A strict-correlation bound on the ground state of five electrons hopping on 9 sites of a face-centred cubic lattice

A finite lattice model has five spin-½ electrons, at most two per site. With coordinates in units of 1/√2, the sites are A (0,1,0), B (0,0,1), C (1,0,2), D (2,0,3), E (1,0,4), F (2,1,4), G (3,1,5), H (2,2,5), J (2,1,6). The Coulomb pair energy 60/r is rounded to w = 60, 42, 35, 30, 27, 23, 20, 19, 17, 17, 15, 15, 13 at squared distances r² = 1, 2, 3, 4, 5, 7, 9, 10, 12, 13, 15, 17, 20. A pair on one site has w = 90. A trap 3r² around D gives the rounded site energies v = A 21, B 12, C 3, D 0, E 3, F 3, G 9, H 12, J 15. With n_i counting the particles on site i, the Hamiltonian is Ĥ = T + Σ v_i n_i + W, where W is the total repulsion and T hops with amplitude −t = −5 along the bonds AB, BC, CD, DE, DF, EF, FG, FH, GH, GJ, HJ. E₀ is its lowest eigenvalue.

Bounds are rounded outwards (lower ones down, upper ones up). Gaps come from the printed numbers.

The pair energies are
   A  B  C  D  E  F  G  H  J
A 90 60 35 23 20 19 15 15 13
B    90 60 30 27 23 17 17 15
C       90 60 42 35 23 23 20
D          90 60 60 35 30 27
E             90 60 35 35 35
F                90 60 60 42
G                   90 60 60
H                      90 60
J                         90

Upper bounds. Without hopping, the best configuration (list of occupied sites) is ACEGJ, with repulsion 35 + 20 + 15 + 13 + 42 + 23 + 20 + 35 + 35 + 60 = 298 and site energy 51, so E₀ ≤ 349. A trial vector from diagonalizing 3024 states of least |S_z| gives E₀ ≤ 323.77, with ⟨n⟩ = A 0.98, B 0.55, C 0.47, D 0.47, E 0.50, F 0.11, G 0.61, H 0.58, J 0.73. Gaps are relative to the 25.23 that hopping gains.

Lower bounds. For any potential u, Ĥ = (T + Σ (v_i + u_i) n_i) + (W − Σ u_i n_i). The first part describes free fermions, and is at least the sum of its lowest filled levels, which are rounded down here. The second is classical, and is at least its minimum over the 882 configurations.
1. Take u = 0. The filled levels sum to −2·10.20 − 2·2.33 + 1.58 = −23.48. The classical minimum is 290, at ABDHJ. So E₀ ≥ 266.52 (gap 227%).
2. Take u = −v, which leaves bare hopping. The filled levels sum to −2·14.41 − 2·9.09 − 6.31 = −53.31. The classical minimum is 298 + 51 = 349, at ACEGJ. So E₀ ≥ 295.69 (gap 111%).
3. Take the mean field of the trial occupations, Σ_{j≠i} w_ij ⟨n_j⟩ + 45⟨n_i⟩, rounded and shifted: u = (0, 29, 39, 39, 35, 69, 37, 36, 25). The filled levels sum to 2·19.75 + 2·30.60 + 33.45 = 134.15. The classical minimum is 350 − 202 = 148, at ACFFJ. So E₀ ≥ 282.15 (gap 165%).
4. Maximize over u, which is Kohn–Sham theory with the strictly correlated functional, and round: u = (0, 15, 23, 28, 23, 37, 20, 15, 10). The filled levels sum to 2·14.88 + 2·16.86 + 19.21 = 82.69. The classical minimum is 312 − 90 = 222, at ABDFJ (tied with ABDGJ, ABDHJ, ACEGH and ACEGJ). So E₀ ≥ 304.69 (gap 76%).

Before u is rounded, mixtures of the free ground states and of the classical minima share one density, A 1.00, B 0.56, C 0.44, D 0.56, E 0.44, F 0.21, G 0.51, H 0.64, J 0.65 (uncertified; rounding makes them total 5.01). The determinant of the filled levels is itself a trial state, with energy at most 345.2. The gap of 19.08 has two sources: the trial vector lies 9.66 above step 4's sum of levels and 9.42 above its classical minimum. Eight of the vector's likeliest configurations are
configuration | repulsion W | Σu | W − Σu above its minimum | probability
ABDHJ | 290 | 68 | 0 | 0.099
ACEGJ | 298 | 76 | 0 | 0.096
ABDGJ | 295 | 73 | 0 | 0.087
ACEHJ | 298 | 71 | 5 | 0.075
ACEGH | 303 | 81 | 0 | 0.074
ABDGH | 302 | 78 | 2 | 0.058
ABEGJ | 297 | 68 | 7 | 0.052
ACDHJ | 306 | 76 | 8 | 0.043

Changing the hopping, with u optimized anew and each gap relative to that hopping's gain:
t | E₀ ≥, with u = 0 | E₀ ≥, best u | E₀ ≤ | gap
1 | 296.0 | 341.35 | 347.43 | 387%
3 | 283.9 | 323.69 | 337.61 | 122%
5 | 266.5 | 304.69 | 323.77 | 76%
10 | 217.0 | 255.39 | 282.05 | 40%
30 | 7.1 | 53.38 | 86.21 | 12%
100 | −737.6 | −682.11 | −647.05 | 3.5%